A ring of 23 squares around 1/10 of a flux quantum

A B C D E F
G H ○ I J K
L M N O P Q
R S T · · ·
U V W · · ·

A flux f = 1/10 threads the hole ○, and the lettered unit squares are field-free, with Neumann walls. Bound the lowest eigenvalue λ₁ of the continuum magnetic Laplacian.

Bounds, including those on the difference between two levels, are rounded outwards (lower ones down, upper ones up). Gaps and that difference come from the printed bounds.

For an upper bound, let ψ have constant modulus, and let its phase change only across the strips from the hole to the outside: C of length 1; GH of length 2; IJK and NTW of length 3. They add like resistors, to Σ1/length = 13/6, so λ₁ ≤ (π/5)²/(23×13/6) ≤ 0.00793.

From below, split ψ into its means on the squares and a remainder, which costs at least π². That gives 1/λ₁ ≤ 1/a + 1/π², where a is the lowest level of the squares' graph Laplacian, with the phase π/5 on MN, ST and VW. Less 0.00275, that matrix has these Gaussian pivots:

square | neighbours | diagonal | pivot
A | B G | 1.99725 | 1.997
B | A C H | 2.99725 | 2.497
C | B D | 1.99725 | 1.597
D | C E I | 2.99725 | 2.371
E | D F J | 2.99725 | 2.575
F | E K | 1.99725 | 1.609
G | A H L | 2.99725 | 2.363
H | B G M | 2.99725 | 1.785
I | D J O | 2.99725 | 2.473
J | E I K P | 3.99725 | 2.921
K | F J Q | 2.99725 | 1.797
L | G M R | 2.99725 | 2.408
M | H L N S | 3.99725 | 2.721
N | M O T | 2.99725 | 2.630
O | I N P | 2.99725 | 2.070
P | J O Q | 2.99725 | 1.800
Q | K P | 1.99725 | 0.432
R | L S U | 2.99725 | 2.426
S | M R T V | 3.99725 | 2.855
T | N S W | 2.99725 | 1.778
U | R V | 1.99725 | 1.436
V | S U W | 2.99725 | 1.413
W | T V | 1.99725 | 0.00013

All 23 are positive, so a > 0.00275 and λ₁ ≥ 0.00274. On Crouzeix–Raviart triangles of diameter h:

h | edges | Liu's bound | linear Ritz | gap/Ritz | time
1 | 151 | 0.00300 | 0.00387 | 22% | 10 ms
1/2 | 578 | 0.00322 | 0.00358 | 10% | 30 ms
1/4 | 2260 | 0.00332 | 0.00347 | 4.3% | 50 ms
1/8 | 8936 | 0.003366 | 0.003422 | 1.6% | 0.2 s

Given Liu's bound on a higher level, Lehmann–Goerisch with quartic elements encloses two.

f | graph bound | given | λ₁ | λ₂ | strips' bound
1/16 | 0.00107 | λ₃ ≥ 0.43 | 0.001331 to 0.001332 | 0.1739 to 0.1740 | 3π²/9568 ≤ 0.00310
1/10 | 0.00274 | λ₃ ≥ 0.43 | 0.003393 to 0.003394 | 0.1707 to 0.1708 | 6π²/7475 ≤ 0.00793
1/8 | 0.00428 | λ₃ ≥ 0.431 | 0.005282 to 0.005284 | 0.1679 to 0.1680 | 3π²/2392 ≤ 0.0124
1/4 | 0.0165 | λ₃ ≥ 0.437 | 0.02043 to 0.02044 | 0.1463 to 0.1464 | 3π²/598 ≤ 0.0496
3/8 | 0.0351 | λ₃ ≥ 0.442 | 0.04275 to 0.04276 | 0.1180 to 0.1181 | 27π²/2392 ≤ 0.112
7/16 | 0.0447 | λ₃ ≥ 0.443 | 0.05394 to 0.05396 | 0.1050 to 0.1051 | 147π²/9568 ≤ 0.152
1/2 | 0.0497 | λ₃ ≥ 0.444 | 0.05952 to 0.05953 | 0.09889 to 0.09891 | 6π²/299 ≤ 0.199

At f = 1/2 they avoid crossing by 0.0393 to 0.0394, and the lower quartic state has these probabilities, in percent and uncertified:

2.6 1.4 0.2 1.3 2.8 3.5
3.7 3.1   ○ 2.8 3.4 3.8
5.4 5.3 5.2 4.3 4.1 4.2
6.8 6.8 6.6   ·   ·   ·
7.6 7.6 7.5   ·   ·   ·